Moment hierarchy for the spin-1 Heisenberg model on a bond-depleted pyrochlore lattice, J = (1, 0.3, 0.4, 0.5)

Spins 1 sit on an infinite pyrochlore lattice with 1/6 of its bonds removed. Its 3D cell has eight sites (A1 to A8), and A2(−1,0,0) is A2 shifted by (−1,0,0) cells. Each cell's 20 bonds form four symmetry classes:
class 1, J₁ = 1: A1–A2, A3–A7, A4–A5, A6–A8 (making dimers)
class 2, J₂ = 0.3: A1–A4, A1–A5, A2–A4, A2–A5, A3–A6, A3–A8, A6–A7, A7–A8 (making squares)
class 3, J₃ = 0.4: A1–A2(−1,0,0), A3–A7(0,−1,0), A4–A5(0,−1,0), A6–A8(1,0,0) (making dimers)
class 4, J₄ = 0.5: A1–A3, A2–A7(1,−1,0), A4–A6(0,−1,−1), A5–A8(1,0,−1) (making dimers)
H = Σ J Sᵢ·Sⱼ counts each bond once, with ħ = 1. Bound the ground-state energy per site, e.

Bounds and proved ranges are rounded outwards (lower ends down, upper ends up), and a tiny safety margin can shift even round values. Gaps and percentages come from the printed numbers.

Let c₁, c₂, c₃, c₄ be the means of ⟨S·S⟩ over each class. Then e = 0.5 c₁ + 0.3 c₂ + 0.2 c₃ + 0.25 c₄. Adding angular momenta shows c₁ + c₄ ≥ −3 on a two-arm star (A1, A2, A3), c₁ + c₃ ≥ −3 on a two-arm star (A1, A2, A2(−1,0,0)), c₁ + c₃ + c₄ ≥ −4 on a three-arm star (A1, A2, A3, A2(−1,0,0)) and 2c₁ + 4c₂ ≥ −4 on a tetrahedron (A1, A2, A4, A5). Multiplying by 0.15, 0.1, 0.1 and 0.075 and summing gives e ≥ −1.4500.

Any state bounds e from above. These repeat a unit along the given cell vectors, perhaps with commuting or disjoint gates on top, so that interval arithmetic can evaluate them on the infinite lattice.
optimized unit | repeated by | e ≤
eight unentangled spins | (1,0,0) (0,1,0) (0,0,1) | −0.95 + 10⁻⁶
eight spins with 20 commuting gates exp(−iθSᶻSᶻ), one a bond, in local axes | (1,0,0) (0,1,0) (0,0,1) | −1.1629
two 8-site clusters | (1,1,0) (1,−1,0) (0,0,1) | −1.1441
two 8-site clusters joined by four 3-site and two 2-site gates | (1,0,0) (0,1,0) (0,0,2) | −1.1817

The matrix ⟨P†Q⟩ over any list of operators is positive semidefinite in every state. A ground state averaged over symmetries keeps its energy, so entries can be equated under translations and 8 point operations, and many vanish or coincide by spin symmetries and time reversal. Optimizing over the remaining entries, or moments, is a semidefinite program, whose dual certificate is verified in interval arithmetic. The list is centred on A1, with 1 included, and reach is the sum of an operator's sites' distances from the centre, in bonds. For example, with A1, A2, A4 as sites 0 to 2, the matrix's real part, summed over components, includes
P \ Q | S₀ | S₁ | S₂ | iS₀×S₁ | iS₀×S₂
S₀ | 2 | c₁ | c₂ | −c₁ | −c₂
S₁ | c₁ | 2 | c₂ | c₁ | 0
S₂ | c₂ | c₂ | 2 | 0 | c₂
iS₀×S₁ | −c₁ | c₁ | 0 | 4 − c₁ − ⟨(S₀·S₁)²⟩ | 2c₂ − Re⟨(S₀·S₁)(S₀·S₂)⟩
iS₀×S₂ | −c₂ | 0 | c₂ | 2c₂ − Re⟨(S₀·S₁)(S₀·S₂)⟩ | 4 − c₂ − ⟨(S₀·S₂)²⟩

rung | operators added (how many) | moments | e ≥ | relative gap to −1.1817 | uncertified c₁, c₂, c₃, c₄ | seconds
1 | Sᵢ to reach 1 (6) | 11 | −1.9001 | 61% | −2.00, 0.00, −2.00, −2.00 | <0.1
2 | Sᵢ to reach 2 (19) | 64 | −1.9001 | 61% | −2.00, 0.00, −2.00, −2.00 | <0.1
3 | Sᵢ·Sⱼ on bonds to reach 3 (22) | 191 | −1.9001 | 61% | −2.00, 0.00, −2.00, −2.00 | <0.1
4 | Sᵢ×Sⱼ on bonds to reach 3 (22) | 410 | −1.2986 | 9.9% | −1.59, −0.03, −1.07, −1.13 | 0.1
5 | rank-2 SᵢSⱼ on bonds to reach 3 (22) | 410 | −1.2983 | 9.9% | −1.59, −0.02, −1.06, −1.13 | 0.1
6 | products of spins two steps apart to reach 2 (60) | 1196 | −1.2689 | 7.4% | −1.57, −0.03, −0.99, −1.10 | 0.9
7 | three-spin products to reach 2 (40) | 1321 | −1.2645 | 7.0% | −1.57, −0.02, −0.99, −1.09 | 1
8 | Sᵢ to reach 3 (55); products of spins two steps apart to reach 3 (96); three-spin products to reach 3 (100) | 4459 | −1.2557 | 6.3% | −1.56, −0.02, −0.99, −1.08 | 19
Rank 2 is the symmetric traceless part of the tensor product, and pairs two steps apart get all three products. Three-spin products live on connected triples, as Sᵢ(Sⱼ·Sₖ) and Sᵢ·(Sⱼ×Sₖ). The levels of a two-arm star require c₁ + c₄ ≥ −3, but rungs 1, 2 and 3 have −4.00, −4.00 and −4.00. Rung 4 has −2.72.

Starting from rung 7's −1.2645, each group of operators is either dropped or extended by one shell, and the extensions' gains were used to choose rung 8:
operators | e ≥ if dropped | next reach (how many) | moments | e ≥ if extended
Sᵢ | −1.3137 | 3 (55) | 2005 | −1.2580
Sᵢ·Sⱼ on bonds | −1.2752 | 4 (28) | 1456 | −1.2645
Sᵢ×Sⱼ on bonds | −1.2981 | 4 (28) | 1591 | −1.2644
rank-2 SᵢSⱼ on bonds | −1.2645 | 4 (28) | 1726 | −1.2645
products of spins two steps apart | −1.2823 | 3 (96) | 1918 | −1.2642
three-spin products | −1.2689 | 3 (100) | 2497 | −1.2580
Dropping Sᵢ costs most, 0.0492 or 59% of that rung's gap.

Rung 8 raises the −1.4500 worked out above to −1.2557, with a separate certificate that isn't printed. So −1.2557 ≤ e ≤ −1.1817, which is 0.2317 to 0.3057 below the unentangled state's −0.95. Minimizing and maximizing a mean under rung 7 and e ≤ −1.1817 bounds it too.
symmetry-averaged mean | rung 8, uncertified | best trial state | proved range
c₁ | −1.564 | −1.532 | −1.885 to −1.091
c₂ | −0.021 | −0.017 | −0.218 to 0.090
c₃ | −0.987 | −0.747 | not run
c₄ | −1.080 | −1.045 | −1.550 to −0.425
S·S on A1–A7(0,−1,0) (2 steps) | 0.772 | not run | ≥ 0.017
S·S on A1–A6 (2 steps) | 0.012 | not run | −0.782 to 0.700
S·S on A1–A3(1,0,0) (3 steps) | −0.766 | not run | −1.332 to 0.190
S·S on A1–A6(0,−1,0) (3 steps) | 0.001 | not run | not run
S·S on A1–A3(0,0,−1) (4 steps) | −0.043 | not run | not run

At other values of J₃, rung 7 and a state with commuting gates, its repeating unit and angles chosen afresh for each row, give these bounds, beside the rung's uncertified means:
J₃ | e ≥ | e ≤ | relative gap | c₁ | c₂ | c₃ | c₄ | S·S on A1–A7(0,−1,0)
−0.2 | −1.1756 | −1.0680 | 10% | −1.67 | −0.02 | 0.65 | −1.09 | −0.71
0 | −1.1312 | −0.9956 | 14% | −1.73 | −0.01 | 0.00 | −1.05 | 0.00
0.2 | −1.1778 | −1.0725 | 9.8% | −1.66 | −0.02 | −0.72 | −1.08 | 0.66
0.6 | −1.3729 | −1.2655 | 8.5% | −1.49 | −0.03 | −1.17 | −1.08 | 0.85
0.8 | −1.4965 | −1.3783 | 8.6% | −1.41 | −0.03 | −1.30 | −1.05 | 0.86
1.2 | −1.7744 | −1.6280 | 9.0% | −1.27 | −0.04 | −1.47 | −0.98 | 0.84